Two-electron density-matrix bounds for the thiopyrylium ion (C₅H₅S⁺) with C3–H3 and C4–H4 at 2.2 Å, (10e, 10o)

The model geometry is planar C2v, with these bond lengths in Å: C1–C2, C1–C5 1.39; C2–C3, C4–C5 1.37; C3–S, C4–S 1.69; C1–H1 1.08; C2–H2, C5–H5 1.08; C3–H3, C4–H4 1.08. Angles: C5–C1–C2 123°, C3–C2–C1 123°, H2–C2–C1 119°, H3–C3–C2 121°. From there C3–H3 and C4–H4 are set to 2.2 Å, the pieces moving rigidly. H is the Coulomb Hamiltonian of 10 electrons in the 10 natural orbitals of a ¹A₁ CASSCF/6-31G solution, with 20 inner orbitals (12 a₁, 1 b₁, 7 b₂) kept full. This finite model is defined by its integrals in double precision, and its lower bounds say nothing about the continuum.

Orbitals (C2v labels; main atomic weights):
1 (b₁): π(C–C, C–S); C3/C4 2p 35%, S 3p 33%, C2/C5 2p 23%
2 (b₁): π(C1–C2, C1–C5); S 3p 38%, C1 2p 33%
3 (a₂): π(C2–C3, C4–C5); C3/C4 2p 56%, C2/C5 2p 44%
4 (a₁): σ(C3–H3, C4–H4); C3/C4 2p 43%, H3/H4 1s 37%
5 (b₂): σ(C3–H3, C4–H4); H3/H4 1s 50%, C3/C4 2p 40%
6 (a₁): σ*(C3–H3, C4–H4); H3/H4 1s 63%, C3/C4 2p 24%
7 (b₂): σ*(C3–H3, C4–H4); H3/H4 1s 49%, C3/C4 2p 38%
8 (b₁): π*(C–S); C3/C4 2p 44%, C1 2p 28%
9 (a₂): π*(C2–C3, C4–C5); C2/C5 2p 56%, C3/C4 2p 44%
10 (b₁): π*(C–C); C2/C5 2p 47%, C1 2p 29%

The determinant Φ with occupations |2222200000⟩ lies at −588.9618 hartree. E is H's lowest singlet eigenvalue, in millihartree (mEh) from there, and −E will be called the correlation energy. How closely does each positivity condition bound E, and what does it forbid?

Energy bounds are rounded outwards (lower ones down, upper ones up). The gaps and percentages that follow come from the printed numbers, and are rounded down where marked ≥.

⟨H⟩ is linear in the one- and two-electron density matrices (the moments), so its minimum under conditions that every state obeys is a lower bound, here certified in interval arithmetic. The minimizing moments are called the optimum. With annihilators a, occupations n = a†a and their total N, ⟨B†B⟩ ≥ 0 for any linear combination B of monomials aa (D), a†a† (Q) or a†a (G). For aaa (T1) or a†aa (T2), the three-electron terms cancel in ⟨B†B + BB†⟩ ≥ 0. The moments are spin-invariant, and obey the sum rules ⟨X(N − 10)⟩ = ⟨XS_z⟩ = 0 for X = 1 or a†a. So the 10 electrons form 15 singlet and 30 triplet pairs, as do the 10 holes. The 722 distinct moments fill blocks of these sizes.
operators | A₁ | A₂ | B₁ | B₂
D, Q, spin 0 | 19 | 12 | 12 | 12
D, Q, spin 1 | 9 | 12 | 12 | 12
G, spin 0 | 28 | 24 | 24 | 24
G, spin 1 | 28 | 24 | 24 | 24
T1, spin 1/2 | 82 | 82 | 84 | 82
T1, spin 3/2 | 32 | 32 | 24 | 32
T2, spin 1/2 | 248 | 248 | 256 | 248
T2, spin 3/2 | 114 | 114 | 108 | 114

H couples Φ by V = 179 mEh to a function with occupations |2221111000⟩ that lies Δ = 849 above it, so those two alone reach about Δ/2 − √(V² + Δ²/4) = −36. Full CI (4,956 ¹A₁ functions) gives a state Ψ with the leading weights |2222200000⟩ 0.635, |2221111000⟩ 0.105, |2222020000⟩ 0.046, |2222002000⟩ 0.022, |2220202000⟩ 0.021, |2220220000⟩ 0.020 and occupations 1.953, 1.916, 1.882, 1.729, 1.671, 0.324, 0.275, 0.110, 0.097, 0.042. Ψ proves E ≤ −238.21 and is numerically exact, so a lower bound's gap to that is its own slack. Among cheaper upper bounds, CISD (99 functions) gives −190, CISDT (527 functions) gives −193 and CISDTQ (1,699 functions) gives −232.9.

In the ladder, Pauli caps each spin orbital at one electron. An eigenvalue is the least value of a condition's mean square over B with coefficients of norm 1, and the last column has those below −10⁻⁵ of the next two conditions, at each optimum.
conditions | E ≥ | gap | gap over −E | seconds | eigenvalues
D | −4639 | 4400.79 | 1847% | 0.5 | Q −4.0, G −20
D+Pauli | −4029 | 3790.79 | 1591% | 0.5 | Q −1.0, G −7.8
DQ | −2613 | 2374.79 | 997% | 0.6 | G −4.0, T1 −0.50
DG | −279.9 | 41.69 | 18% | 0.8 | Q −0.070, T1 −0.081
DQG | −271.1 | 32.89 | 14% | 0.9 | T1 −0.038, T2 −0.052
DQG+T1 | −253.22 | 15.01 | 6.3% | 2.6 | T2 −0.017
DQG+T2 | −241.04 | 2.83 | 1.2% | 17 | T1 −0.00083
DQG+T1+T2 | −240.93 | 2.72 | 1.1% | 19 | –

D alone lets orbital 4 [σ(C3–H3, C4–H4)] hold 4.04 electrons, and Pauli closes 14% of the D gap.

The D+Pauli optimum violates Q, for example on orbitals 1 [π(C–C, C–S)] and 3 [π(C2–C3, C4–C5)]. For B = a†₁↑a†₃↓, B†B = (1−n₁↑)(1−n₃↓) = 1 − n₁↑ − n₃↓ + n₁↑n₃↓ has the mean 0.010 in Ψ, but −0.786 in that optimum. In all, Q closes 37% of the D+Pauli gap. Imposing this inequality alone gives E ≥ −3994, or 2.5% of the gain from Q. All of Q on these 2 orbitals gives E ≥ −3917, or 7.9% of that gain.

The DQ optimum violates G, for example on orbitals 7 [σ*(C3–H3, C4–H4)] and 9 [π*(C2–C3, C4–C5)]. For B = a†₇↑a₉↑, B†B = (1−n₇↑)n₉↑ = n₉↑ − n₇↑n₉↑ has the mean 0.042 in Ψ, but −1.491 in that optimum. In all, G closes 99% of the DQ gap. Imposing this inequality alone gains next to nothing. All of G on these 2 orbitals gains next to nothing.

The DG optimum violates Q, for example on orbitals 3 [π(C2–C3, C4–C5)] and 4, 5 [σ(C3–H3, C4–H4)]. Take B₁ = a†₅↑a†₅↓, B₂ = a†₄↑a†₄↓ and B₃ = a†₃↑a†₃↓.
rounded mean of | Ψ | DG
B₁†B₁ = (1−n₅↑)(1−n₅↓) = 1 − n₅↑ − n₅↓ + n₅↑n₅↓ | 0.099 | 0.110
B₂†B₂ = (1−n₄↑)(1−n₄↓) = 1 − n₄↑ − n₄↓ + n₄↑n₄↓ | 0.068 | 0.066
B₃†B₃ = (1−n₃↑)(1−n₃↓) = 1 − n₃↑ − n₃↓ + n₃↑n₃↓ | 0.029 | 0.024
B₁†B₂ = a₅↓a₅↑a†₄↑a†₄↓ = a†₄↑a†₄↓a₅↓a₅↑ | 0.059 | 0.047
B₁†B₃ = a₅↓a₅↑a†₃↑a†₃↓ = a†₃↑a†₃↓a₅↓a₅↑ | 0.002 | −0.056
B₂†B₃ = a₄↓a₄↑a†₃↑a†₃↓ = a†₃↑a†₃↓a₄↓a₄↑ | 0.003 | 0.035
For B = B₁ − B₂ + B₃, the last column gives ⟨B†B⟩ = 0.110 + 0.066 + 0.024 − 2×0.047 − 2×0.056 − 2×0.035 = −0.076, against 0.076 in Ψ. In all, Q closes 21% of the DG gap. Imposing this 3×3 block alone gains next to nothing. All of Q on these 3 orbitals gains next to nothing.

The DQG optimum violates T1, for example on orbitals 3 [π(C2–C3, C4–C5)], 4, 5 [σ(C3–H3, C4–H4)] and 6, 7 [σ*(C3–H3, C4–H4)]. Take B₁ = a₆↓a₄↑a₃↑ and B₂ = a₇↓a₅↑a₃↑ (braces are anticommutators).
rounded mean of | Ψ | DQG
{B₁†, B₁} = n₃↑n₄↑n₆↓ + (1−n₃↑)(1−n₄↑)(1−n₆↓) = 1 − n₃↑ − n₄↑ − n₆↓ + n₃↑n₄↑ + n₃↑n₆↓ + n₄↑n₆↓ | 0.087 | 0.144
{B₂†, B₂} = n₃↑n₅↑n₇↓ + (1−n₃↑)(1−n₅↑)(1−n₇↓) | 0.061 | 0.043
{B₁†, B₂} = [n₃↑ + (1−n₃↑)]a†₄↑a†₆↓a₇↓a₅↑ = a†₄↑a†₆↓a₇↓a₅↑ | 0.071 | 0.089
In the last column the cross term's size exceeds the Cauchy–Schwarz limit √(0.144×0.043) = 0.079. For B = B₁ − 2B₂, ⟨B†B + BB†⟩ = 0.144 + 4×0.043 − 4×0.089 = −0.040, against 0.047 in Ψ. In all, T1 closes 54% of the DQG gap. Imposing this 2×2 block alone gains next to nothing. All of T1 on these 5 orbitals gives E ≥ −269.5, or 8.9% of the gain from T1.

The DQG optimum violates T2, for example on orbitals 3 [π(C2–C3, C4–C5)] and 4, 5 [σ(C3–H3, C4–H4)]. Take B₁ = a†₅↓a₄↑a₃↑ and B₂ = a†₄↓a₅↑a₃↑.
rounded mean of | Ψ | DQG
{B₁†, B₁} = n₃↑n₄↑(1−n₅↓) + (1−n₃↑)(1−n₄↑)n₅↓ = n₅↓ + n₃↑n₄↑ − n₃↑n₅↓ − n₄↑n₅↓ | 0.078 | 0.116
{B₂†, B₂} = n₃↑(1−n₄↓)n₅↑ + (1−n₃↑)n₄↓(1−n₅↑) | 0.051 | 0.016
{B₁†, B₂} = −[n₃↑ + (1−n₃↑)]a†₄↑a†₄↓a₅↓a₅↑ = −a†₄↑a†₄↓a₅↓a₅↑ | −0.059 | −0.057
In the last column the cross term's size exceeds the Cauchy–Schwarz limit √(0.116×0.016) = 0.043. For B = B₁ + 2B₂, ⟨B†B + BB†⟩ = 0.116 + 4×0.016 − 4×0.057 = −0.048, against 0.046 in Ψ. In all, T2 closes 91% of the DQG gap. Imposing this 2×2 block alone gains next to nothing. All of T2 on these 3 orbitals gains next to nothing.

The DQG+T1 optimum violates T2, for example on orbitals 3 [π(C2–C3, C4–C5)], 4, 5 [σ(C3–H3, C4–H4)], 7 [σ*(C3–H3, C4–H4)], 8 [π*(C–S)] and 9 [π*(C2–C3, C4–C5)]. Take B₁ = a†₃↓a₉↑a₅↑, B₂ = a†₃↓a₈↑a₄↑, B₃ = a†₄↓a₇↑a₄↑ and B₄ = a†₅↓a₇↑a₅↑, with {B₁†, B₃} = {B₂†, B₄} = 0.
rounded mean of | Ψ | DQG+T1
{B₁†, B₁} = (1−n₃↓)n₅↑n₉↑ + n₃↓(1−n₅↑)(1−n₉↑) = n₃↓ − n₃↓n₅↑ − n₃↓n₉↑ + n₅↑n₉↑ | 0.1750 | 0.1679
{B₂†, B₂} = (1−n₃↓)n₄↑n₈↑ + n₃↓(1−n₄↑)(1−n₈↑) | 0.1258 | 0.1133
{B₃†, B₃} = n₄↑(1−n₄↓)n₇↑ + (1−n₄↑)n₄↓(1−n₇↑) | 0.0718 | 0.0757
{B₄†, B₄} = n₅↑(1−n₅↓)n₇↑ + (1−n₅↑)n₅↓(1−n₇↑) | 0.0593 | 0.0430
{B₁†, B₂} = [(1−n₃↓) + n₃↓]a†₅↑a†₉↑a₈↑a₄↑ = a†₅↑a†₉↑a₈↑a₄↑ | −0.0015 | −0.0011
{B₁†, B₄} = −[n₅↑ + (1−n₅↑)]a†₅↓a†₉↑a₇↑a₃↓ = −a†₅↓a†₉↑a₇↑a₃↓ | 0.0167 | 0.0197
{B₂†, B₃} = −[n₄↑ + (1−n₄↑)]a†₄↓a†₈↑a₇↑a₃↓ = −a†₄↓a†₈↑a₇↑a₃↓ | 0.0149 | 0.0243
{B₃†, B₄} = [n₇↑ + (1−n₇↑)]a†₄↑a†₅↓a₅↑a₄↓ = a†₄↑a†₅↓a₅↑a₄↓ | −0.0588 | −0.0546
For B = B₁ + B₂ − 5B₃ − 7B₄, the last column gives ⟨B†B + BB†⟩ = 0.1679 + 0.1133 + 25×0.0757 + 49×0.0430 − 2×0.0011 − 14×0.0197 − 10×0.0243 − 70×0.0546 = −0.0623, against 0.4997 in Ψ. In all, T2 closes 82% of the DQG+T1 gap. Imposing this 4×4 block alone gains next to nothing. All of T2 on these 6 orbitals gives E ≥ −253.19, or 0.2% of the gain from T2.

The optima's moments, here and above, are uncertified. In this selection, n with no arrow counts both spins, and S is an orbital's spin.
rounded mean of | Ψ | DQG+T1+T2 | DQG+T1 | DQG | DQ
n₁ | 1.953 | 1.951 | 1.946 | 1.940 | 1.000
n₂ | 1.916 | 1.910 | 1.898 | 1.886 | 1.000
n₃ | 1.882 | 1.872 | 1.855 | 1.843 | 1.000
n₄ | 1.729 | 1.729 | 1.735 | 1.737 | 1.000
n₅ | 1.671 | 1.663 | 1.646 | 1.628 | 1.000
n₆ | 0.324 | 0.333 | 0.354 | 0.375 | 1.000
n₇ | 0.275 | 0.274 | 0.269 | 0.264 | 1.000
n₈ | 0.110 | 0.120 | 0.140 | 0.148 | 1.000
n₉ | 0.097 | 0.103 | 0.112 | 0.122 | 1.000
n₁₀ | 0.042 | 0.044 | 0.045 | 0.057 | 1.000
a†₆↑a†₆↓a₅↓a₅↑ | −0.216 | −0.221 | −0.252 | −0.290 | 0.000
a†₇↑a†₇↓a₄↓a₄↑ | −0.163 | −0.160 | −0.170 | −0.193 | 0.000
a†₇↑a†₇↓a₅↓a₅↑ | −0.157 | −0.154 | −0.134 | −0.132 | 0.000
S₄·S₅ | −0.088 | −0.087 | −0.082 | −0.070 | 0.000
S₆·S₇ | −0.088 | −0.087 | −0.082 | −0.065 | 0.000

So −240.93 ≤ E ≤ −238.21. CISD provably holds at least 190/271.1 ≥ 70.0% of the correlation energy by DQG, and 190/240.93 ≥ 78.8% by DQG+T1+T2.